Weighted cluster bounds for the Kondo lattice model on a two-dimensional net with four-rings and two sites per cell at n = 1/3

Spin-½ electrons move on an infinite two-dimensional lattice with sites A and B in each cell. Each site i also has a localized spin ½, labelled i′. Each cell's bonds, with the far end's cell offset in brackets, are of two types:
  α: A–B, A–B(0,1)
  β: B–B(1,0), B–B(1,1)
Coordination numbers are 2 for A, and 6 for B.

  H = −Σ_bonds t T_ij + Σ_sites J_K S_i·S_i′,

with T_ij = Σ_σ (c†_iσ c_jσ + h.c.), n_i = n_i↑ + n_i↓ and S_i the spin at i. Here t = 1 and J_K = 6. There are n = 1/3 electrons per site, or 2/3 per cell, and e is the ground-state energy per site. How well do clusters of 2 to 5 sites, and stars, bound e from below?

Bounds are rounded outwards (lower ones down, upper ones up), and levels are rounded down unless marked “about”. Unless stated otherwise, gaps and percentages come from the printed numbers.

Single bonds. Sharing each site's terms equally among its bonds writes H − μ Σ n_i, with μ = −7, as a sum of two-site operators h.
  α, 2 per cell (1 = A, 2 = B): h = −T_12 + 3 S_1·S_1′ + S_2·S_2′ + 3.5 n_1 + (7/6) n_2. With N = 0 to 4 electrons the lowest levels are 0, −0.0259, 1.0101, 3.3726 and 28/3.
  β, 2 per cell (1 = B, 2 = B): h = −T_12 + (S_1·S_1′ + S_2·S_2′) + (7/6)(n_1 + n_2). The levels are 0, 11/12 − 0.5√7 ≥ −0.4063, 0.0260, 3.25 − 0.5√7 ≥ 1.9271 and 14/3.
A cell has ⟨Σ n_i⟩ = 2/3, so e ≥ [2 × (−0.0259) + 2 × (−0.4063) − 7 × 2/3]/2 ≥ −2.7656.

Stars. Give each site its own terms, with μ = −5, and half of each of its bonds. Its neighbours then enter through a single orbital 2, with hopping ½√(Σt²).
  A: Σt² = 2 × 1², so h = −√0.5 T_12 + 6 S_1·S_1′ + 5 n_1, with lowest levels 0, −0.5, −0.4011, 5.25 − 0.75√41 ≥ 0.4476 and 10 for N = 0 to 4.
  B: Σt² = 6 × 1², so h = −√1.5 T_12 + 6 S_1·S_1′ + 5 n_1, with lowest levels 0, −1, −0.9066, 5.25 − 0.25√385 ≥ 0.3446 and 10 for N = 0 to 4.
So e ≥ [−0.5000 − 1.0000 − 5 × 2/3]/2 ≥ −2.4167.

Upper bounds come from trial states. Uncorrelated sites, filled at random so as to minimize just the on-site terms, have energy −1.5. A Fermi sea among frozen local spins (a net spin of 0.04 per site) gives e ≤ −1.2732. Separate strips holding 3/4 of the bonds, in matrix-product states of bond dimension 120, give e ≤ −1.9226. A gap is the distance from a lower bound to −1.9226, relative to the energy −1.5 + 1.9226 = 0.4226 gained over the uncorrelated sites.

Anderson's clusters. Averaging a ground state over the lattice's symmetries keeps its energy and gives equivalent terms equal means. So if a cluster operator h has the same total coefficient, for each type of term, as one cell of H − μ Σ n_i, then 2e − (2/3)μ = ⟨h⟩, which is at least the lowest level λ of h over all sectors of particle number and Sᶻ. Each bound has its own best μ, and a cluster's means refer to a mixture of the lowest states of h with the right density. The table gives the lower bound on e when each total is shared equally, and when the shares are optimized. Sites are named by position, so B10 is site B of cell (1,0).
row | sites | shape | bonds | largest sector | equal weights | optimized | gap | seconds
(a) | A00 B00 B11 | path | 1α 1β | 56 | −2.5977 | −2.5714 | 154% | <0.1
(b) | A00 B00 B01 B11 | 4-ring | 2α 2β | 346 | −2.3698 | −2.3664 | 105% | 0.2
(c) | B00 A10 B10 B11 B21 | three 4-rings | 2α 4β | 2252 | −2.2848 | −2.2550 | 79% | 1

Number the sites as listed, from 1. Row (a) has bonds α 12, β 23. Its optimized weights, at μ = −5.27, round to
  h = −2 T_12 − 2 T_23 + 6 S_1·S_1′ + 3.47 S_2·S_2′ + 2.53 S_3·S_3′ + 5.27 n_1 + 3.4 n_2 + 1.87 n_3.
With 0, 1, 2, … electrons the lowest levels are about 0.00, −1.630, −1.629, −0.21, 3.85, 10.64, 21.08. The proved minimum gives e ≥ [−1.6296 − 5.27 × 2/3]/2 ≥ −2.5715. A separate certificate, not shown, has less rounded coefficients, and its own minimum over all particle numbers gives −2.5714.

Row (b) has bonds α 12 13, β 24 34. Its optimized weights, at μ = −5.69, round to
  h = −2(T_12 + T_13)/2 − 2(T_24 + T_34)/2 + 6 S_1·S_1′ + 3.58(S_2·S_2′ + S_3·S_3′)/2 + 2.42 S_4·S_4′ + 5.69 n_1 + 3.43(n_2 + n_3)/2 + 2.26 n_4.
The levels are about 0.00, −0.939, −0.940, −0.19, 1.16, 4.20, 7.50, 12.33, 22.76. The proved minimum gives e ≥ [−0.9402 − 5.69 × 2/3]/2 ≥ −2.3668. A separate certificate with less rounded coefficients gives −2.3664.

Row (c) has bonds α 23 24, β 13 14 35 45. In its certificate, at μ = −5.43, h is the sum over rows of the coefficient times the average of the operators.
operators | equal share | mean at equal shares (uncertified) | optimized coefficient, rounded
S_i·S_i′ on B, total 6:
  S_1·S_1′, S_5·S_5′ | 1/2 | −0.14 | 2.26
  S_3·S_3′, S_4·S_4′ | 1/2 | −0.36 | 3.74
n_i on B, total 5.43:
  n_1, n_5 | 1/2 | 0.26 | 1.85
  n_3, n_4 | 1/2 | 0.58 | 3.58
The terms that leave no choice add −2(T_23 + T_24)/2 − 2(T_13 + T_14 + T_35 + T_45)/4 + 6 S_2·S_2′ + 5.43 n_2.
The levels are about 0.00, −0.82, −0.890, −0.82, −0.27, 0.82, 2.60, 4.51, 7.83, 11.55, 21.72. The proved minimum gives e ≥ [−0.8901 − 5.43 × 2/3]/2 ≥ −2.2551. A separate certificate with less rounded coefficients gives −2.2550. Equal weights let ⟨n_3⟩ exceed ⟨n_1⟩ by 0.32, and the optimum brings both to about 0.44.

Reweighting (c) gains 0.0298, or 8.2% of its gap at equal weights. By the unrounded bounds of separate runs, reweighting only n_i gives 74% of that gain and only S_i·S_i′ gives 52%.

The gap 0.3324 of (c) splits among the terms of H by the difference of their uncertified means:
term | coefficient per site | mean in the bound | in the best trial state | part of the gap
T_ij on α bonds | −1 | 0.4116 | 0.3593 | 0.052
T_ij on β bonds | −1 | 0.5728 | 0.1449 | 0.428
S_i·S_i′ on A | 3 | −0.1542 | −0.2018 | −0.143
S_i·S_i′ on B | 3 | −0.2693 | −0.2711 | −0.005

Result: −2.2550 ≤ e ≤ −1.9226, a gap of 79%. The lower bound comes from the separate certificate for row (c).